Two qubits with ZZ coupling, and one mode with tilted coupling

With Pauli matrices X, Y, Z and an untruncated oscillator a, in units of a's quantum,
H = 0.5(Z₁ + Z₂) − 0.5Z₁Z₂ + a†a + (0.6X₁ + 0.3(Z₁ + X₂) + 0.15Z₂)(a + a†).
Bound the ground energy E from below, by sums of squares and by constraints on the ground state's moments.

Bounds are rounded outwards (lower ones down, upper ones up). Gaps and percentages come from the printed numbers.

H is real. A Ritz state with up to 12 quanta gives E ≤ −2.01511635, which is S ≈ 0.515 below the uncoupled level at −1.500. Dropping the square A†A with A = 0.6X₁ + 0.3(Z₁ + X₂) + 0.15Z₂ + a leaves −0.5625 + 0.5(Z₁ + Z₂) − 0.36X₁X₂ − 0.18(X₁Z₂ + Z₁X₂) − 0.59Z₁Z₂, so E ≥ −2.2383, a gap of 0.43 S.

Any other squares A†A may be dropped too, if what remains acts on the qubits alone. Letting A combine a, a† and qubit operators of the same symmetry gives −2.0276, closing 94% of that gap. Further terms in A, the best pair first, with the runners-up in brackets:
X₁a and X₁a†: −2.01589, 99.7% closed (in their place, the pair with X₁Z₂a would reach about −2.01859 and that with X₂a −2.01889).

Pruned and rounded, such a certificate is H = R + Σ Qᵢⱼvᵢ†vⱼ, with Q positive semidefinite and given by its lower triangle:
v = (X₁, iY₁, Z₁, X₂, iY₂, Z₂, iY₁Z₂, a, a†),
Q = [0.552; −0.311, 0.233; 0.093, 0.035, 0.158; 0.249, −0.156, 0.007, 0.218; −0.214, 0.168, 0.047, −0.188, 0.185; 0.046, 0.009, 0.061, 0.038, −0.009, 0.034; 0.089, −0.067, −0.013, 0.054, −0.056, −0.001, 0.021; 0.48, −0.105, 0.34, 0.223, −0.087, 0.16, 0.032, 0.947; 0.12, −0.105, −0.04, 0.077, −0.087, −0.01, 0.032, 0, 0.053].
Expanding reproduces H's terms with oscillators, here up to adjoints:
X₁a: 0.48 + 0.12 = 0.6
Z₁a: 0.34 − 0.04 = 0.3
X₂a: 0.223 + 0.077 = 0.3
Z₂a: 0.16 − 0.01 = 0.15
a†a: 0.947 + 0.053 = 1
iY₁a: 0.105 − 0.105 = 0
iY₂a: 0.087 − 0.087 = 0
iY₁Z₂a: −0.032 + 0.032 = 0
What remains is R = −1.454 − 0.07X₁ − 0.122Z₁ + 0.018X₂ + 0.258Z₂ − 0.498X₁X₂ − 0.066X₁Z₂ − 0.444(Y₁Y₂ + Z₁Z₂) − 0.014Z₁X₂, whose lowest eigenvalue gives E ≥ −2.046. This short version closes 86% of the first gap.

Allowing every A that is linear in the oscillator is the same as minimizing ⟨H⟩ over moments of degree 2 with all ⟨A†A⟩ ≥ 0, and gives −2.01511675. An eigenstate also has ⟨[H, O]⟩ = 0.
A ground state has ⟨O†[H, O]⟩ ≥ 0 as well, since O cannot lower its energy. One case limits the fourth moment:
O = a²: ⟨1.2X₁a†²a + 0.6(Z₁a†²a + X₂a†²a) + 0.3Z₂a†²a + 2a†²a²⟩ ≤ 0.

In the table O runs over the products whose commutator fits the degree, and ⟨Oᵢ†[H, Oⱼ]⟩ is a positive matrix.
constraints | moments | lower bound | gap/S | time
degree 2: squares | 51 | −2.01511675 | 7.8e-7 | 10 ms
and [H, O] | 51 | −2.01511668 | 6.4e-7 | 10 ms
and O†[H, O] | 51 | −2.01511668 | 6.4e-7 | 40 ms
degree 4: squares alone | 125 | −2.01511675 | 7.8e-7 | 20 ms
and O†[H, O] for O = a² | 125 | −2.01511662 | 5.2e-7 | 30 ms
and [H, O] | 125 | −2.01511646 | 2.1e-7 | 60 ms
and O†[H, O] | 125 | −2.01511643* | 1.6e-7 | 0.1 s
*Proved, but the solver was too inaccurate to tell whether these constraints give more.
Squares of degree 4 alone gain nothing, as their quartic terms cannot cancel. The solver's residuals are bounded with the ground state's ‖aᵏψ‖ ≤ 1.35ᵏ, which follows from taking those powers for O. Maximizing ⟨H⟩ under the last row's constraints gives E ≤ −2.0151163 with no trial state.

With ⟨H⟩ held below the Ritz bound, the sixth row encloses these moments of the equal mixture of ground states:
moment | first row's optimum (uncertified) | proved
⟨Z₁⟩ | −0.844 | [−0.8438, −0.8437]
⟨Z₂⟩ | −0.919 | [−0.9187, −0.9186]
⟨Z₁Z₂⟩ | 0.793 | [0.7928, 0.7929]
⟨X₁a⟩ | −0.487 | [−0.4871, −0.4870]
⟨Z₁a⟩ | −0.618 | [−0.6180, −0.6179]
⟨X₂a⟩ | −0.363 | [−0.3633, −0.3632]
⟨Z₂a⟩ | −0.694 | [−0.6937, −0.6936]
⟨a²⟩ | 0.691 | [0.6906, 0.6907]
⟨a†a⟩ | 0.644 | [0.6438, 0.6439]